The spatial extent of beryllium oxide from energy bounds alone

Beryllium oxide, BeO, has a bond of 1.33 Å, with z pointing from Be to O. Ĥ is the Coulomb Hamiltonian of 8 electrons (4 more are frozen) in 8 orbitals: 3σ² 4σ² 1π⁴ of Hartree–Fock (RHF) in cc-pVTZ, and the 4 virtual combinations closest to the ANO-RCC-MB space. Its rounded integrals define a finite-basis problem, not the continuum one. Energies are in mEh, with totals counted from E(RHF) = −89.443 Eh. The Fock levels are 3σ −1150 (80% on O), 4σ −459 (95% on O), 1π −386 (80% on O), 5σ −38 (98% on Be), 2π 210 (80% on Be) and 6σ 514 (77% on Be). Percentages are uncertified weights of orbitals on atoms and, below, of vectors in excitations i → a of the RHF determinant (only the largest are listed).

ψ is the lowest of 492 ¹A₁ states (in C₂v), and A is the spatial extent, Σr² over the 8 active electrons, about the centre of nuclear charge (in a₀²). Operators are projected on these states. Enclose ⟨A⟩ in ψ from the concavity of the lowest energy of Ĥ + λA, using a sharp floor under the second level and these trial states, found anew at each λ in fixed orbitals: Ritz vectors in the Hartree–Fock determinant's Krylov spaces. Bounds are rounded outwards. Widths are taken from the printed bounds; other table entries, intermediate steps and diagnostics use unrounded values.

As exceptions, the worked example's bounds on ⟨A⟩, its δ, each λ* and ratios quoted in the text come from the printed numbers. The Ritz bound U is rounded up, and Temple's L down.

Shell by shell, RHF gives 2×2.115 (3σ) + 2×3.390 (4σ) + 4×3.884 (1π) ≈ 26.55. A's spectrum lies between A₋ = 20.7 and A₊ = 96.1. With ψ as a trial state, the lowest ¹A₁ level of Ĥ + λ(A − 26.5) obeys E₀(λ) ≤ E₀(0) + λ(⟨A⟩ − 26.5). So ⟨A⟩ is enclosed by a Ritz bound U ≥ E₀(0) and Temple's L = E − σ²/(β − E) ≤ E₀(±λ), where E and σ are a trial state's mean energy and spread. β is the second level (at λ = 0, 81% 4σ → 5σ) rounded down, and is proved by an untimed Cholesky factorization after lifting the lowest state. λ is in mEh per a₀².

Krylov 8 (8 functions) has U = −82.8. At λ = 10, L = −71.79 − 14.871²/(94 + 71.79) ≈ −73.2, so ⟨A⟩ ≥ 26.5 + (−73.2 + 82.8)/10 ≈ 27.4. At λ = −5, L = −93.73 − 43.824²/(−28 + 93.73) ≈ −123.0, so ⟨A⟩ ≤ 26.5 + (−82.8 + 123.0)/5 ≈ 34.6.
λ | E | σ | β | L | ⟨A⟩
−20 | −158.3 | 125 | −116 | −526.4 | ≤ 48.7
−10 | −109.0 | 61.6 | −64 | −193.2 | ≤ 37.6
−5 | −93.7 | 43.8 | −28 | −123.0 | ≤ 34.6
−2 | −86.7 | 36.0 | −4 | −102.4 | ≤ 36.3
−1 | −84.7 | 33.7 | 4 | −97.6 | ≤ 41.3
0 | −82.9 | 31.6 | 13 | −93.3 | –
2 | −79.6 | 27.6 | 29 | −86.7 | ≥ 24.5
5 | −75.7 | 22.3 | 54 | −79.6 | ≥ 27.1
10 | −71.8 | 14.9 | 94 | −73.2 | ≥ 27.4
20 | −72.2 | 9.51 | 169 | −72.7 | ≥ 27.0

Summed over excited states, the uncertified curvature −E₀″(0) is χ = 2×2.19²/98 (81% 4σ → 5σ) + 2×4.81²/452 (60% 1π → 2π) + 2×1.05²/491 (42% 4σ 1π → 5σ 2π) + … ≈ 0.222. If the uncertainty δ = U − L(0) = 10.5 and χ stayed constant, ±λ would give a width of 2δ/λ + χλ, which is least, 4.3, at λ* = √(21.0/0.222) ≈ 9.7. At the two best λ, though, E − L is 1.3 and 29. Of the actual 7.2, rounding aside, about 70% comes from the errors of L, 22% from curvature and the rest from the error of U. Upper bounds E cannot replace L: doing so at λ = ±2 would claim [28.14, 28.43], and miss the true 28.64.

For each trial space, trying round λ in a range set by λ*, the excitation gap and A's spread, and with the width in units of 2.09, the distance from RHF's 26.55 to the uncertified true 28.64:
trial | dimension | ms each | δ | λ* | best λ tried | lower | upper | width
RHF | 1 | <0.1 | 8100 | 270 | 20, −1 | A₋ | A₊ | 36
Krylov 2 | 2 | 0.4 | 480 | 66 | 20, −5 | A₋ | A₊ | 36
Krylov 4 | 4 | 0.8 | 87 | 28 | 20, −5 | 25 | 63 | 18
Krylov 6 | 6 | 1 | 26 | 15 | 10, −5 | 26 | 41 | 7.2
Krylov 8 | 8 | 1 | 10 | 9.7 | 10, −5 | 27.4 | 34.6 | 3.4
Krylov 12 | 12 | 2 | 5.7 | 7.2 | 5, −2 | 27.7 | 34.0 | 3.0
Krylov 16 | 16 | 3 | 1.5 | 3.7 | 5, −2 | 28.0 | 30.1 | 1.0
Krylov 24 | 24 | 4 | 0.00057 | 0.072 | ±0.1 | 28.628 | 28.662 | 0.016

From Krylov 8 to Krylov 24, δ shrinks 18000-fold and the width 210-fold. The RHF value, 26.5466, is first excluded by Krylov 8, and Krylov 24 proves that correlation in this space raises ⟨A⟩ by 2.081 to 2.116 a₀². Of the uncertified shift, 2.09, changes of occupation (chiefly 4σ −0.061, 1π −0.124, 5σ +0.055, 2π +0.123 and 6σ +0.016) supply 1.55. The other 0.54 is off-diagonal, A_pq times the density matrix, with its largest terms from 4σ–5σ (2×1.52×0.188 ≈ 0.57) and 1π–2π (4×2.98×0.00740 ≈ 0.088).

Varying Be–O, with new orbitals but λ kept near its best value above, Krylov 24 gives:
Be–O | RHF value | β − U | δ | λ | lower | upper
1.20 Å | 24.7 | 101 | 0.00015 | ±0.05 | 26.184 | 26.198
1.33 Å | 26.55 | 98 | 0.00057 | ±0.1 | 28.628 | 28.662
1.60 Å | 30.88 | 92 | 0.0094 | ±0.2 | 34.37 | 34.57
1.80 Å | 36.33 | 94 | 0.071 | ±0.5 | 38.98 | 39.56
2.10 Å | 45.7 | 89 | 0.22 | ±0.5 | 46.6 | 47.9

So ⟨A⟩ rises at each step from 1.20 Å to 2.10 Å.